CH₃ torsion in 1,1-dibromopropane: the A–E splitting

The CH₃ group of 1,1-dibromopropane (SMILES CCC(Br)Br), with the dihedral H–C–C–C near 55°, turns about its C–C bond. In cm⁻¹, on 2π-periodic functions,

H = −5.35 d²/dφ² + V, V = 985(1 − cos 3φ)/2 − 2(1 − cos 6φ)/2.

V was fitted to MP2/def2-TZVP energies along a relaxed scan, and F = 5.35 comes from the reduced moment of inertia; the rounded numbers define H.

H mixes the waves exp(imφ) only within a class of m modulo 3. Let E_A and E_E be the lowest levels for m ≡ 0 and m ≡ 1, and bound δ = E_E − E_A. All claims are about this model, not about experiment.

Bounds, including derived ones, are rounded outwards (lower ones down, upper ones up). Widths, ratios and the difference of two Ritz values come from the printed numbers.

With c = cos 3φ, V = 490.5 − 492.5c + 2c² ≥ 0. The positive function exp(bc) has local energy Hψ/ψ = V + 48.15(bc − b²(1 − c²)). At b = 2.12 that is 274.0946 − 390.422c + 218.4054c², least at c = 0.894, so by Barta's inequality both levels are at least 99.61.

In plane waves the diagonal is 5.35m² + 491.5, and m is coupled to m ± 3 by −246.25 and to m ± 6 by 0.5. For E_E keep the 5 waves m = −5, −2, 1, 4, 7, whose diagonal entries are 625.25, 512.9, 496.85, 577.1, 753.65. The lowest eigenvector of this block is about (0.270, 0.561, 0.636, 0.426, 0.164), and gives E_E ≤ 115.3.

Since V ≥ 0 and E_E ≤ 115.3, on the omitted waves H − E_E is at least the diagonal matrix 5.35m² − 115.3, which is 227.1 at m = −8, 419.7 at m = 10, 532.05 at m = −11 and 788.85 at m = 13, and larger beyond. Eliminating them (a Schur complement) therefore takes at most Σₘ H_am H_mb/(5.35m² − 115.3) from the block, as a matrix in a and b. The corners lose 246.25²/227.1 + 0.5²/532.05 = 267.02 at m = −5 and 246.25²/419.7 + 0.5²/788.85 = 144.48 at m = 7; the off-diagonal entries beside them lose −0.542 and −0.293, and the diagonal loses 0.00110 at m = −2 and 0.000596 at m = 4. With 74.4 subtracted from its diagonal, the lowered block has the positive pivots 283.8, 225.8, 154.8, 112.8, 1.9. So E_E ≥ 74.4.

Keeping more waves of least |m| in each class gives (fewer than 3 do not bound δ, and are left out):

waves | E_A | E_E | δ | width/final δ | time
3 | [−1860, 167] | ≤ 170.8 | no bound | – | 5 ms
5 | [89.7, 113.6] | [74.4, 115.3] | [−40, 26] | 2200000 | 10 ms
7 | [104.9, 106.1] | [104.5, 106.3] | [−1.6, 1.4] | 100000 | 30 ms
9 | [105.406, 105.437] | [105.396, 105.453] | [−0.041, 0.047] | 3000 | 50 ms
11 | [105.41528, 105.41578] | [105.4151, 105.4163] | [−0.0007, 0.0011] | 61 | 70 ms
13 | [105.4153931, 105.4153980] | [105.415421, 105.415434] | [2.3×10⁻⁵, 4.1×10⁻⁵] | 0.61 | 100 ms
15 | [105.415393954, 105.415393983] | [105.415423679, 105.415423765] | [2.969×10⁻⁵, 2.982×10⁻⁵] | 0.0044 | 100 ms
17 | [105.41539395810, 105.41539395822] | [105.41542369230, 105.41542369268] | [2.973408×10⁻⁵, 2.973458×10⁻⁵] | 1.7×10⁻⁵ | 100 ms

With 3 waves the omitted floor, 133.75 at |m| = 5, is not above the rounded upper bound 170.8, so E_E has no Schur bound. Barta's bound misses E_A by 5.8, or 200000 times δ, and the Schur bound overtakes it with 7 waves. The two levels' brackets separate with 13 waves. The difference of two Ritz values is no bound: with 11 waves it is 0.00052. For 1,1-dibromopropane the splitting is 891.40 to 891.43 kHz, 5.56×10⁻⁶ of the free rotor's value 5.35 cm⁻¹.

Changing one thing at a time:

change | waves | E_A | δ | lower end/2.973408×10⁻⁵
CD₃ (F = 2.71) | 23 | [75.662, 75.663] | [1.689×10⁻⁸, 1.690×10⁻⁸] | 0.000568
CT₃ (F = 1.83) | 27 | [62.403, 62.404] | [6.258×10⁻¹¹, 6.259×10⁻¹¹] | 2.10×10⁻⁶
cos 6φ term dropped | 17 | [105.78, 105.79] | [2.92702×10⁻⁵, 2.92709×10⁻⁵] | 0.984
coefficient 985 lowered to 840 | 17 | [97.048, 97.049] | [0.0001049, 0.0001050] | 3.53
coefficient 985 raised to 1100 | 19 | [111.61, 111.62] | [1.159×10⁻⁵, 1.160×10⁻⁵] | 0.390

Without the term in cos 6φ H is Mathieu's operator with q = 985/48.15 ≈ 20.4569. The deep-well formula 288.9·√(2/π)·q^(3/4)·exp(−4√q) gives 3.081×10⁻⁵, which is 1.05 times the certified 2.92702×10⁻⁵.

Gaps and ratios use the printed bounds unless stated. Intermediate decimals and uncertified values are each rounded from full precision. The final splitting is the row with 17 waves.